Glauber dynamics of the hard-core gas on the Lieb lattice

Every site of the Lieb lattice (each corner site has 4 neighbours; each edge site has 2 neighbours) has a particle (●) or none (○). A configuration's weight has a factor 0 per bond with both ends occupied, 1/4 per particle on corner sites and 1/3 per particle on edge sites. At rate 1 each site is redrawn given the rest. Bound the generator's least nonzero decay rate Δ, for all large periodic systems whose sides are multiples of 6 cells.

All bounds and ranges are rounded outwards (lower limits down, upper ones up). The percentage width comes from the printed bounds.

Dobrushin's bound. A one-site difference between two coupled copies heals at rate 1. It spreads to a neighbour no faster than its influence, the total variation by which it changes that neighbour's law. So Δ ≥ 1 − Σ influence. Throughout, outside neighbours are treated as independent, even if shared or adjacent, which only adds cases. A site's law, as one neighbour (the partner) changes, with one row for each value of its odds:
other neighbours | odds ●:○ without the partner | P(●) if the partner is ●, ○ | influence
corner site:
●●● | 0:1 | 0, 0 | 0
○○○ | 1:4 | 0, 1/5 | 1/5
edge site:
● | 0:1 | 0, 0 | 0
○ | 1:3 | 0, 1/4 | 1/4
Here weighting corner and edge sites 8:5 multiplies each term by the neighbour's weight over the site's, and 1 − max((5/2)·1/4, (16/5)·1/5) gives Δ ≥ 9/25.

Pairs. Minus the generator is a sum H of projectors hₓ = 1 − (conditional average over site x), which commute unless adjacent, so H² ≥ H + Σ{h,h′} over bonds. Also {h,h′} ≥ −c(th + h′/t) for any t > 0, with c the two sites' maximal correlation given the rest. The largest distinct values:
their odds without each other | joint weights | c²
1:4, 1:3 | [[0,3], [4,12]] | 12²/(3·16·4·15) = 1/20
So c ≤ 0.2237. Then weighting corner and edge sites 7:5 multiplies each term by the neighbour's weight over the site's, and 1 − max((20/7)·0.2237, (14/5)·0.2237) gives Δ ≥ 0.360.

Clusters. A semidefinite program shares the products in H² among the bonds and the connected sets of k sites, so that each set's Σb{h,h′} + Σah is ≥ 0 for every boundary. Then Δ ≥ 1 − Σa, summed over the sets that contain a site.
k | shapes | boundary cases | Δ ≥ (each a constant) | Δ ≥ (each a depends on the neighbours) | unknowns in the latter | seconds
2 | 1 | 3 | 0.367 | 0.367 | 2 | 0.01
3 | 2 | 11 | 0.444 | 0.444 | 10 | 0.03
4 | 2 | 18 | 0.501 | 0.501 | 16 | 0.07
5 | 4 | 36 | 0.545 | 0.545 | 35 | 0.2
Without the positive products of non-neighbours, k = 5 gives 0.408.

Upper bound. Δ ≤ ⟨H²⟩/⟨H⟩ for any test function. Take Σεₓuₓ, with u = 1, 0 on ●, ○ and ε alternating in sign, of size 2:1 on corner and edge sites. With dₓ = hₓuₓ, the ratio is 1 + 2Σ_bonds Re(ε*ε′)⟨dd′⟩/Σ_sites |ε|²⟨d²⟩. Each average lies between its extremes over all boundary conditions of a surrounding patch:
patch | ⟨d²⟩ corner | ⟨d²⟩ edge | ⟨dd′⟩ | Δ ≤
6 sites (0.01 s) | 0.058 to 0.132 | 0.131 to 0.174 | 0.0122 to 0.0316 | 0.778
10 sites (0.02 s) | 0.0586 to 0.0709 | 0.136 to 0.161 | 0.0122 to 0.0239 | 0.678
14 sites (0.05 s) | 0.0599 to 0.0709 | 0.153 to 0.161 | 0.013 to 0.0157 | 0.657
20 sites (2 s) | 0.0627 to 0.0709 | 0.157 to 0.161 | 0.0137 to 0.0154 | 0.639
Per cell, the last is 1 + (−16·0.0137)/(4·0.0709 + 2·0.161). So 0.545 ≤ Δ ≤ 0.639, a width of 15% of the upper bound.